Cutting planes from counting electrons and coupling spins: 6 electrons in 6 orbitals of triplet carbonyl ylide with its O–C3 bond stretched to 2.70 Å

Triplet carbonyl ylide (C₂H₄O, SMILES C=[O+][CH2-], with its heavy atoms numbered from the left), with its O–C3 bond stretched from 1.35 to 2.70 Å. Bond lengths in Å: C1–O 1.37; C3–H7 1.07. We keep 6 electrons in 6 localized ROHF/6-31G* orbitals of the triplet, and freeze the other 18. Filled in the mean field: 1 = σ(C3–H7), 2 = π(C1–O). Half filled: 3 = sp(C3), 4 = p(C3). Empty: 5 = π*(C1–O), 6 = σ*(C3–H7).

H = Σ h_pq E_pq + ½ Σ (pq|rs)(E_pq E_rs − δ_qr E_ps), where E_pq = a_p†a_q + b_p†b_q, and a and b annihilate up and down electrons. Our bounds are for this finite model, defined by these rounded integrals, with h_pq = h_qp, (pq|rs) = (qp|rs) = (rs|pq) and all others zero. Repulsion integrals under 3 were replaced by their mean field. All energies are in millihartree.
h11 = −2610, h22 = −1701, h33 = −2207, h44 = −2114, h55 = −1340, h66 = −1662, h12 = −1, h13 = −72, h14 = −16, h16 = −223, h23 = 10, h24 = 3, h25 = 183, h26 = 4, h34 = −18, h35 = 8, h36 = −2, h45 = 11, h56 = 1
(11|11) = 698, (11|22) = 156, (11|33) = 462, (11|44) = 484, (11|55) = 144, (11|66) = 638, (22|22) = 545, (22|33) = 202, (22|44) = 174, (22|55) = 503, (22|66) = 155, (33|33) = 620, (33|44) = 515, (33|55) = 184, (33|66) = 462, (44|44) = 565, (44|55) = 160, (44|66) = 472, (55|55) = 540, (55|66) = 144, (66|66) = 638
(13|13) = 41, (14|14) = 48, (16|16) = 147, (25|25) = 165, (34|34) = 47, (36|36) = 37, (46|46) = 27
(11|13) = −24, (11|16) = 16, (11|23) = −3, (11|25) = −19, (11|35) = −3, (11|36) = 37, (11|45) = −4, (11|46) = 4, (22|13) = 13, (22|14) = 4, (22|16) = 12, (22|23) = 4, (22|24) = 3, (22|25) = −94, (22|26) = −4, (22|34) = 7, (22|36) = −7, (33|13) = 49, (33|16) = 97, (33|23) = −5, (33|24) = −3, (33|25) = −29, (33|35) = −3, (33|36) = −22, (33|45) = −4, (33|46) = −5, (44|13) = 21, (44|14) = 8, (44|16) = 105, (44|23) = −4, (44|24) = −3, (44|25) = −22, (44|34) = 7, (44|35) = −3, (44|36) = −16, (44|45) = −5, (55|13) = 11, (55|16) = 11, (55|23) = 5, (55|24) = 3, (55|26) = −4, (55|34) = 5, (55|36) = −6, (55|45) = 3, (66|13) = −27, (66|16) = −5, (66|23) = −3, (66|25) = −18, (66|35) = −3, (66|36) = 26, (66|45) = −4, (66|46) = 3
(13|16) = 31, (13|25) = −3, (13|36) = 8, (14|16) = 3, (14|25) = −3, (14|34) = 24, (14|46) = 30, (16|36) = −31, (16|46) = −3, (25|34) = −5, (25|35) = 3, (34|46) = 10

How far can a lower bound on the energy E of the lowest triplet be raised by linear inequalities that can be derived by hand, with no new matrix conditions? The variational 2-RDM (two-electron reduced density matrix) lower bound, or bootstrap, is a semidefinite program. Its unknowns are the one- and two-body moments (expectation values), and it minimizes ⟨H⟩ under conditions that the true state meets. The moments that it finds, the minimizer, need not be those of any state. They can be taken real, and averaged over spin rotations. For an open shell, averaging over rotations makes the program smaller but the bound weaker. We start with the sum rules ⟨N⟩ = 6, ⟨E_pq N⟩ = 6⟨E_pq⟩ and ⟨S²⟩ = 2, and with ⟨O†O⟩ ≥ 0 for every O that removes two electrons (the P condition), adds two (Q) or moves one (G). At each step we try several further conditions, and keep the cheapest that gains at least two thirds as much as the best.

For orbital 1, say, n1 = E11, m1 = 2 − n1, q1 = n1 − 1, S1 is its spin, and z1, s1 and d1 project on zero, single and double occupation. A configuration lists the number of electrons in each orbital. The upper bound comes from a trial state, here the lowest triplet eigenvector, at −8113.460. Its main configurations, with their weights rounded down, are 221100 91.6%, 201120 6.6%, 021102 0.62%, 211110 0.52%, 121101 0.28%, 022101 0.05%. Numbers are computed in floating point unless they are called proved. Proved bounds are rounded outwards. Unproved energies and gains can be off by 1 in their last digit, as we round them so that they add up. Working uses the printed numbers, an expectation value given without working uses the unrounded moments, and a 0 may be a small number rounded.

Step 1. P, Q and G give −8115.298, which leaves a gap of 1.838. We show a few of the moments, rounded, in units of 10⁻⁴. We mostly pick ones that differ a lot from the trial state's, or that a test below depends on.
moment | meaning | trial state | minimizer
d6 | σ*(C3–H7) doubly occupied | 72 | 100
q4 | excess electrons in p(C3) | 0 | −31
S2·S3 | spin correlation of π(C1–O) and sp(C3) | 0 | −72
S3·S5 | spin correlation of sp(C3) and π*(C1–O) | 0 | 103
S3·S6 | spin correlation of sp(C3) and σ*(C3–H7) | −1 | 24
E61 | an electron from σ(C3–H7) to σ*(C3–H7) | −37 | −44
E41² | a pair from σ(C3–H7) to p(C3) | 0 | −47
Against the trial state, the minimizer changes the terms of H that move no electrons by +2.48. Among the others, it saves most on moving an electron from σ(C3–H7) to σ*(C3–H7) (−1.68), then a pair from σ(C3–H7) to σ*(C3–H7) (−1.28).

To find the numbered tests, we scan thousands of simple inequalities at the minimizer, and pick a few that it breaks, favouring short ones with a large estimated gain.

(1) An orbital that is empty or doubly occupied acts as a spin ½ (Anderson's pseudospin), which adding a pair flips. W = ¼[(n1 − 1)(n4 − 1) + (E14² + E41²)] is a product of the pseudospins of σ(C3–H7) and p(C3). It is ¼ or −¾ if neither is singly occupied, and otherwise 0. So W ≥ −¾(1 − s4).
⟨¾(1 − s4) + W⟩ = ⟨¾ + ¼ q4 − ¾ s4 − ¼ m1q4 + ½ E41²⟩ = 7500 + ¼(−31) − ¾(9967) − ¼(19) + ½(−47) = −11.25, which is impossible. The trial state gives 0.3.

(2) An odd number of electrons in sp(C3) leaves a net spin. With Y = q3 and T = S3 − 2 S6, Y + 2Tz is odd, so its square is at least 1, and averaging over rotations gives 3Y² + 4T² ≥ 3.
⟨Y²⟩ = ⟨1 − s3⟩ = 10000 − 9970 = 30
⟨T²⟩ = ⟨¾ s3 + 3 s6 − 4 S3·S6⟩ = ¾(9970) + 3(5) − 4(24) = 7396.5
⟨3Y² + 4T² − 3⟩ = 3(30) + 4(7396.5) − 30000 = −324, which is impossible. The trial state gives 467. Mixing in 324/791 ≈ 41% of the trial state would repair it, so alone it can close at most that much of the gap.

(3) While σ*(C3–H7) holds one electron, the other orbitals have spin ½ or 3/2, to make 1 in all. Then S6·S = ½(S² + S6² − (S − S6)²) is 1 or −½. So S6·S ≤ s6.
⟨S6·S⟩ = ⟨¾ s6 + S1·S6 + S2·S6 + S3·S6 + S4·S6 + S5·S6⟩ = ¾(5) + 1 + 0 + 24 + (−2) + 1 = 27.75
⟨s6 − S6·S⟩ = 5 − 27.75 = −22.75, which is impossible. The trial state gives 15.8. So alone it can close at most 22.75/38.55 ≈ 59% of the gap.

A triangle inequality says that the probabilities of an occupation pattern on three spin orbitals and of its opposite have a nonnegative sum.
A condition's cost is its number of Lagrange multipliers: one for an equation or inequality, and r(r + 1)/2 for each spin block with r rows, which makes 2034 for P, Q and G. Its gain is the rise in the bound when we add it and solve again.
condition | cost | gain
(1) alone | 1 | 0.032
(2) alone | 1 | 0.035
(3) alone | 1 | 0.020
(3) for every choice of orbitals | 6 | 0.087
(1) for every choice of orbitals | 30 | 0.045
(2) for every choice of orbitals | 30 | 0.051
all triangle inequalities | 440 | 0.127
We keep (3) for every choice of orbitals, and the gap falls to 1.751.

Step 2.
moment | meaning | trial state | minimizer
z1 | σ(C3–H7) empty | 73 | 100
m1n6 | holes in σ(C3–H7) times electrons in σ*(C3–H7) | 322 | 395
m1q3 | holes in σ(C3–H7) times excess electrons in sp(C3) | 7 | −26
n5n6 | electrons in π*(C1–O) times electrons in σ*(C3–H7) | 26 | 192
E61 | an electron from σ(C3–H7) to σ*(C3–H7) | −37 | −51

(4) W = ¼[(n1 − 1)(n3 − 1) − (E13² + E31²)] is a product of the pseudospins of σ(C3–H7) and sp(C3). It is ¼ or −¾ if neither is singly occupied, and otherwise 0. So W ≤ ¼(1 − s3).
⟨¼(1 − s3) − W⟩ = ⟨¼ − ¼ q3 − ¼ s3 + ¼ m1q3 + ½ E31²⟩ = 2500 − ¼(9) − ¼(9986) + ¼(−26) + ½(−10) = −10.25, which is impossible. The trial state gives 2.7. So alone it can close at most 10.25/12.95 ≈ 79% of the gap.

(5) An odd number of electrons in σ(C3–H7), p(C3) and σ*(C3–H7) leaves a net spin. With Y = m1 − q4 − n6 and T = S1 + S4 + S6, Y + 2Tz is odd, so 3Y² + 4T² ≥ 3.
⟨Y²⟩ = ⟨1 + m1 + n6 + 2 z1 − s4 + 2 d6 − 2 m1q4 − 2 m1n6 + 2 q4n6⟩ = 10000 + 201 + 202 + 2(100) − 9979 + 2(98) − 2(32) − 2(395) + 2(25) = 16
⟨T²⟩ = ⟨¾ s1 + ¾ s4 + ¾ s6 + 2 S1·S4 + 2 S1·S6 + 2 S4·S6⟩ = ¾(2) + ¾(9979) + ¾(5) + 2(−13) + 2(0) + 2(−13) = 7437.5
⟨3Y² + 4T² − 3⟩ = 3(16) + 4(7437.5) − 30000 = −202, which is impossible. The trial state gives 130. So alone it can close at most 202/332 ≈ 61% of the gap.

(6) W = S1·S4 − S1·S5 vanishes unless σ(C3–H7) has an unpaired electron. If only orbital 4 has one too, W ≥ −¾, and if only 5 has, W ≥ −¼. If both have, W is 0 in the quartet and ±½√3 in the doublets. So, rounding down, W ≥ −⅞ s1.
⟨⅞ s1 + S1·S4 − S1·S5⟩ = ⅞(2) + (−13) − 1 = −12.25, which is impossible. The trial state gives 21.3. So alone it can close at most 12.25/33.55 ≈ 37% of the gap.

condition | cost | gain
(4) alone | 1 | 0.030
(5) alone | 1 | 0.035
(6) alone | 1 | 0.020
(5) for every choice of orbitals | 20 | 0.047
(4) for every choice of orbitals | 30 | 0.092
(2) for every choice of orbitals | 30 | 0.017
(6) for every choice of orbitals | 120 | 0.035
all triangle inequalities | 440 | 0.084
We keep (4) for every choice of orbitals, and the gap falls to 1.659.

Step 3.
moment | meaning | trial state | minimizer
d6 | σ*(C3–H7) doubly occupied | 72 | 97
q4 | excess electrons in p(C3) | 0 | −23
m2n6 | holes in π(C1–O) times electrons in σ*(C3–H7) | 26 | 184
n5n6 | electrons in π*(C1–O) times electrons in σ*(C3–H7) | 26 | 183
E61 | an electron from σ(C3–H7) to σ*(C3–H7) | −37 | −49

(7) An odd number of electrons in σ(C3–H7) leaves a net spin. With Y = m1 − 2 q4 − 1 and T = S1 − 2 S6, Y + 2Tz is odd, so 3Y² + 4T² ≥ 3.
⟨Y²⟩ = ⟨5 − m1 + 4 q4 + 2 z1 − 4 s4 − 4 m1q4⟩ = 50000 − 199 + 4(−23) + 2(98) − 4(9975) − 4(30) = 9885
⟨T²⟩ = ⟨¾ s1 + 3 s6 − 4 S1·S6⟩ = ¾(2) + 3(5) − 4(1) = 12.5
⟨3Y² + 4T² − 3⟩ = 3(9885) + 4(12.5) − 30000 = −295, which is impossible. The trial state gives 337. So alone it can close at most 295/632 ≈ 47% of the gap.

(8) The spin of p(C3) can couple to σ*(C3–H7) only while that holds one electron, and S4·S6 is −¾ in a singlet and ¼ in a triplet. So S4·S6 ≥ −¾ s6.
⟨¾ s6 + S4·S6⟩ = ¾(5) + (−14) = −10.25, which is impossible. The trial state gives 15.3. So alone it can close at most 10.25/25.55 ≈ 40% of the gap.

(9) W = ¼[(n4 − 1)(n6 − 1) + (E46² + E64²)] is a product of the pseudospins of p(C3) and σ*(C3–H7). It is ¼ or −¾ if neither is singly occupied, and otherwise 0. So W ≤ ¼(1 − s4).
⟨¼(1 − s4) − W⟩ = ⟨¼ + ¼ q4 − ¼ s4 − ¼ q4n6 − ½ E64²⟩ = 2500 + ¼(−23) − ¼(9975) − ¼(22) − ½(10) = −10, which is impossible. The trial state gives 0.1.

condition | cost | gain
(7) alone | 1 | 0.038
(8) alone | 1 | 0.010
(9) alone | 1 | 0.026
(7), (8) and (9) | 3 | 0.043
(5) for every choice of orbitals | 20 | 0.034
(8) for every choice of orbitals | 30 | 0.021
(9) for every choice of orbitals | 30 | 0.028
(7) for every choice of orbitals | 120 | 0.039
all triangle inequalities | 440 | 0.095
We keep all triangle inequalities, and the gap falls to 1.564.

In one more step we solve with 4 conditions, but the one that we would keep narrows the gap by under 1%. We stop without it.

Erdahl's T1 condition is ⟨O†O + OO†⟩ ≥ 0 for any sum O of products of three annihilators. The three-body terms cancel. T2 is like T1, but for products of a creator followed by two annihilators. T2′ extends T2 by letting each of its two squares add its own single annihilators, on any of the same orbitals, to O.
These three additions cost 476, and close 15% of the gap. Leaving out each addition in turn would lose 0.085, 0.103 and 0.095. For comparison, P, Q and G would leave 0.161 with all of T1 at a cost of 2695, or 0.005 with all of T2′ at a cost of 30201. On top of all of T2′, our inequalities would add next to nothing.

For the member of the multiplet with Sz = S, which S₊ annihilates, instead of the average over rotations, P, Q and G alone would cost 5772 and leave an energy gap of 0.078.

For the conditions that we kept, the Lagrange multipliers write H as a constant plus terms with nonnegative expectation values (a sum-of-squares certificate, too long to print). Rounding them and the trial state, checking in exact arithmetic and rounding the result outwards proves −8115.025 ≤ E ≤ −8113.460.
Evaluating the certificate in the trial state shows where the remaining gap is, rounded so as to add up: 0.063 in P, 0.086 in Q, 1.131 in G, 0.194 in (3) for every choice of orbitals, 0.041 in (4) for every choice of orbitals and 0.049 in all triangle inequalities.